Casimir bounds for spins 3/2 on a polyhedron of 10 triangles and 4 quadrilaterals

All 11 sites have spin s = 3/2. H = Σ J Sᵢ·Sⱼ over 23 bonds:
J = 1 on the path 1–2–…–11, 1–4, 1–5, 2–5, 2–6, 3–7, 3–11, 4–10, 5–10, 6–9, 6–10, 7–9, 8–11, 9–11
Bound E₀, the lowest of its 4,194,304 energies, by splitting H into solvable pieces.

Bounds are rounded outwards (lower ones down, upper ones up). Gaps, the slack and its shares come from the printed numbers.

If H is a sum of pieces, E₀ is at least the sum of their lowest eigenvalues. S(A) sums the spins on the sites A, so S(A)² = Σ s(s+1) + 2Σ Sᵢ·Sⱼ. Two such spins of sizes a and b, coupled to c (written a ⊗ b → c), have S(A)·S(B) = [c(c+1) − a(a+1) − b(b+1)]/2. Images are under the 4 symmetries generated by (2 4)(6 10)(7 11) and (1 8)(2 7)(4 11)(5 9).

Minimizing each bond, E₀ ≥ −23×(3/2)×(3/2 + 1) = −86.25. That would need S₅·S(1,2,4,6,10) = −5×3.75 = −18.75, below its minimum −12.75.

A star is a site with some of its neighbours. A linear program shares the couplings among stars:
  0.5 S₅·S(1,2,4,6,10) ≥ −0.5×(3/2)×(15/2 + 1) = −6.375; likewise S₉·S(6,7,8,10,11)
  0.5 S₆·S(2,5,7,9,10) ≥ −0.5×(3/2)×(15/2 + 1) = −6.375; likewise S₁₀·S(4,5,6,9,11)
  0.5 S₂·S(1,3,5,6) ≥ −0.5×(3/2)×(6 + 1) = −5.25; likewise S₄·S(1,3,5,10), S₇·S(3,6,8,9) and S₁₁·S(3,8,9,10)
  0.5 S₃·S(2,4,7,11) ≥ −0.5×(3/2)×(6 + 1) = −5.25
  0.5 S₁·S(2,4,5) ≥ −0.5×(3/2)×(9/2 + 1) = −4.125; likewise S₈·S(7,9,11)
Pairs in several pieces get their full J: 2×0.5 = 1 on 1–2, 1–5, 2–3, 2–5, 2–6, 5–6, 6–10 (and pairs equivalent by symmetry). So E₀ ≥ −2×6.375 − 2×6.375 − 4×5.25 − 5.25 − 2×4.125 = −60. No weights do better: ⟨Sᵢ·Sⱼ⟩ = −2.4375 on 1–2, 1–4, 2–5, 4–5, 7–8, 7–9, 8–11, 9–11; −3.375 on 1–5, 8–9; −2.625 on 2–3, 3–4, 3–7, 3–11; −3 on 2–6, 4–10, 6–7, 10–11; −2.25 on 5–6, 5–10, 6–9, 6–10, 9–10 obeys all such inequalities at this energy. But it makes S(1,2,5)² = 11.25 + 2×(−2×2.4375 − 3.375) = −5.25, below its minimum 0.75.

Adding triangles:
  0.5 S₃·S(2,4,7,11) ≥ −0.5×(3/2)×(6 + 1) = −5.25
  0.5 S₂·S(1,3,6) ≥ −0.5×(3/2)×(9/2 + 1) = −4.125; likewise S₄·S(1,3,10), S₇·S(3,6,8) and S₁₁·S(3,8,10)
  0.25 S(1,2,5)² ≥ 0.25×(1/2)×(3/2) = 0.1875; likewise S(1,4,5)², S(7,8,9)² and S(8,9,11)²
  0.25 S(2,5,6)² ≥ 0.25×(1/2)×(3/2) = 0.1875; likewise S(4,5,10)², S(6,7,9)² and S(9,10,11)²
  0.25 S(5,6,10)² ≥ 0.25×(1/2)×(3/2) = 0.1875; likewise S(6,9,10)²
Pairs in several pieces get their full J: 2×0.5 = 1 on 1–2, 1–5, 2–3, 2–5, 2–6, 5–6, 6–10 (and pairs equivalent by symmetry). Subtract the squares' s(s+1) terms, 7.5×3.75 = 28.125. So E₀ ≥ −5.25 − 4×4.125 + 4×0.1875 + 4×0.1875 + 2×0.1875 − 28.125 = −48. Bicliques such as S(2,4)·S(1,3,5) gain nothing.

S(A)², S(B)² and S(A)·S(B) commute, so mixed pieces are solvable too, bonded or not:
  −(23/250) S(2,6,7)·S(4,10,11) + (39/1000) S(2,6,7)² + (39/1000) S(4,10,11)² is least at 1/2 ⊗ 1/2 → 1: −(23/250)×(1/4) + (39/1000)×(3/4) + (39/1000)×(3/4) = 71/2000
  (273/500) S₆·S(2,5,7,9,10) + (23/250) S(2,5,7,9,10)² is least at 3/2 ⊗ 7/2 → 2: (273/500)×(−27/4) + (23/250)×(63/4) = −4473/2000 [2 images]
  −(23/250) S(2,5)·S(9,10,11) + (3/250) S(2,5)² + (181/1000) S(9,10,11)² is least at 1 ⊗ 1/2 → 3/2: −(23/250)×(1/2) + (3/250)×2 + (181/1000)×(3/4) = 91/800 [4 images]
  S₃·S(2,4,7,11) + (69/500) S(2,4,7,11)² is least at 3/2 ⊗ 5 → 7/2: (−9) + (69/500)×30 = −243/50
  S₁·S(2,4,5) + (43/200) S(2,4,5)² is least at 3/2 ⊗ 5/2 → 1: (−21/4) + (43/200)×(35/4) = −539/160 [2 images]
  −(307/500) S₂·S₄ ≥ −(307/500)×(3/2)×(3/2) = −2763/2000; likewise S₇·S₁₁
  (7/500) S₂·S₆ ≥ −(7/500)×(3/2)×(3/2 + 1) = −21/400; likewise S₄·S₁₀, S₆·S₇ and S₁₀·S₁₁
  −(269/500) S₂·S₇ ≥ −(269/500)×(3/2)×(3/2) = −2421/2000; likewise S₄·S₁₁
Pairs in several pieces get their full J: 43/100 + 69/250 − 23/250 − 307/500 = 0 on 2–4; 43/100 + 181/500 + 23/125 + 3/125 = 1 on 2–5; 273/500 + 181/500 + 39/500 + 7/500 = 1 on 2–6; 69/250 + 23/125 + 39/500 − 269/500 = 0 on 2–7; 23/125 − 2×23/250 = 0 on 2–9, 2–10; 69/250 − 3×23/250 = 0 on 2–11; 273/500 + 181/500 + 23/125 − 23/250 = 1 on 5–6; 2×23/125 − 4×23/250 = 0 on 5–9; 2×273/500 − 23/250 = 1 on 6–10 (and pairs equivalent by symmetry). Subtract the squares' s(s+1) terms, (658/125)×(15/4) = 987/50. So E₀ ≥ 71/2000 − 2×4473/2000 + 4×91/800 − 243/50 − 2×539/160 − 2×2763/2000 − 4×21/400 − 2×2421/2000 − 987/50 = −20357/500.

Any state's mean energy bounds E₀ from above. A collinear state with 2, 4, 5, 7, 9, 11 down frustrates 2–5, 4–5, 6–10, 7–9, 9–11 and gives −18×2.25 + 5×2.25 = −29.25. In a coupled state Sᵢ acts as gᵢS(A) (projection theorem), with g = 1 at first. Joining A to B adds the energy K times the product S(A)·S(B), where K = Σ J gᵢgⱼ over the bonds between them:
  Align S(1,6,8,10) to 6: g = 1/4, inner bonds 1×2.25 = 2.25.
  Align S(2,4,7,11) to 6: g = 1/4.
  Align S(5,9) to 3: g = 1/2.
  S(1,6,8,10) with S(5,9), 6 ⊗ 3 → 4: product (20 − 42 − 12)/2 = −17, K = 6×1×(1/4)×(1/2) = 0.75, energy −12.75; g scales by (42 − 17)/20 = 5/4 and −1/4.
  S(2,4,7,11) with S₃, 6 ⊗ 3/2 → 9/2: product (24.75 − 42 − 3.75)/2 = −10.5, K = 4×1×(1/4) = 1, energy −10.5; g scales by (42 − 10.5)/24.75 = 14/11 and −3/11.
  S(1,5,6,8,9,10) with S(2,3,4,7,11), 4 ⊗ 9/2 → 1/2: product (0.75 − 20 − 24.75)/2 = −22, K = 8×1×(5/16)×(7/22) + 4×1×(−1/8)×(7/22) = 7/11, energy −14.
So E₀ ≤ 2.25 − 12.75 − 10.5 − 14 = −35, with S = 1/2.

method | certified E₀ | relative gap to −36.879
23 bonds | ≥ −86.250 | 134%
+ 167 stars | ≥ −60.000 | 63%
+ 10 triangles | ≥ −48.000 | 30%
+ 19 bicliques | ≥ −48.000 | 30%
18 pieces as above | ≥ −40.714 | 10%
best mixed pieces found on pairs, ≤ 6 connected sites, stars or bicliques (0.2 s) | ≥ −39.972 | 8.4%
SDP, ⟨O†O⟩ ≥ 0 for O linear in the spins (20 moments, <0.1 s) | ≥ −49.622 | 35%
SDP, O quadratic (456 moments, 0.5 s) | ≥ −37.654 | 2.1%
collinear | ≤ −29.250 | 21%
coupled | ≤ −35.000 | 5.1%
matrix-product state (80 multiplets kept, S = 1/2, 1 s) | ≤ −36.879 | 0

Uncertified ⟨Sᵢ·Sⱼ⟩, averaged over images, in the matrix-product state (coupled state in brackets): −2.52 (−2.19) on 1–2, −1.97 (−2.13) on 1–5, −2.54 (−2.63) on 2–3, 0.81 (0.88) on 2–5, −2.21 (−2.19) on 2–6, −2.23 (−2.13) on 5–6, 1.83 (2.25) on 6–10. The last split's slack, −36.879 + 40.714 = 3.835, divides among its pieces by how far their means in that state (from unrounded correlations) exceed their minima:
piece | mean | minimum | share with images
−0.092 S(2,5)·S(9,10,11) + 0.012 S(2,5)² + 0.181 S(9,10,11)² | 0.65 | 91/800 | 56%
S₁·S(2,4,5) + 0.215 S(2,4,5)² | −3.02 | −539/160 | 18%
−0.614 S₂·S₄ | −1.25 | −1.3815 | 7%
0.546 S₆·S(2,5,7,9,10) + 0.092 S(2,5,7,9,10)² | −2.11 | −2.2365 | 7%
−0.538 S₂·S₇ | −1.138 | −1.2105 | 4%
S₃·S(2,4,7,11) + 0.138 S(2,4,7,11)² | −4.72 | −4.86 | 4%
−0.092 S(2,6,7)·S(4,10,11) + 0.039 S(2,6,7)² + 0.039 S(4,10,11)² | 0.15 | 0.0355 | 3%
0.014 S₂·S₆ | −0.031 | −0.0525 | 2%
Rounding makes the shares total 101%.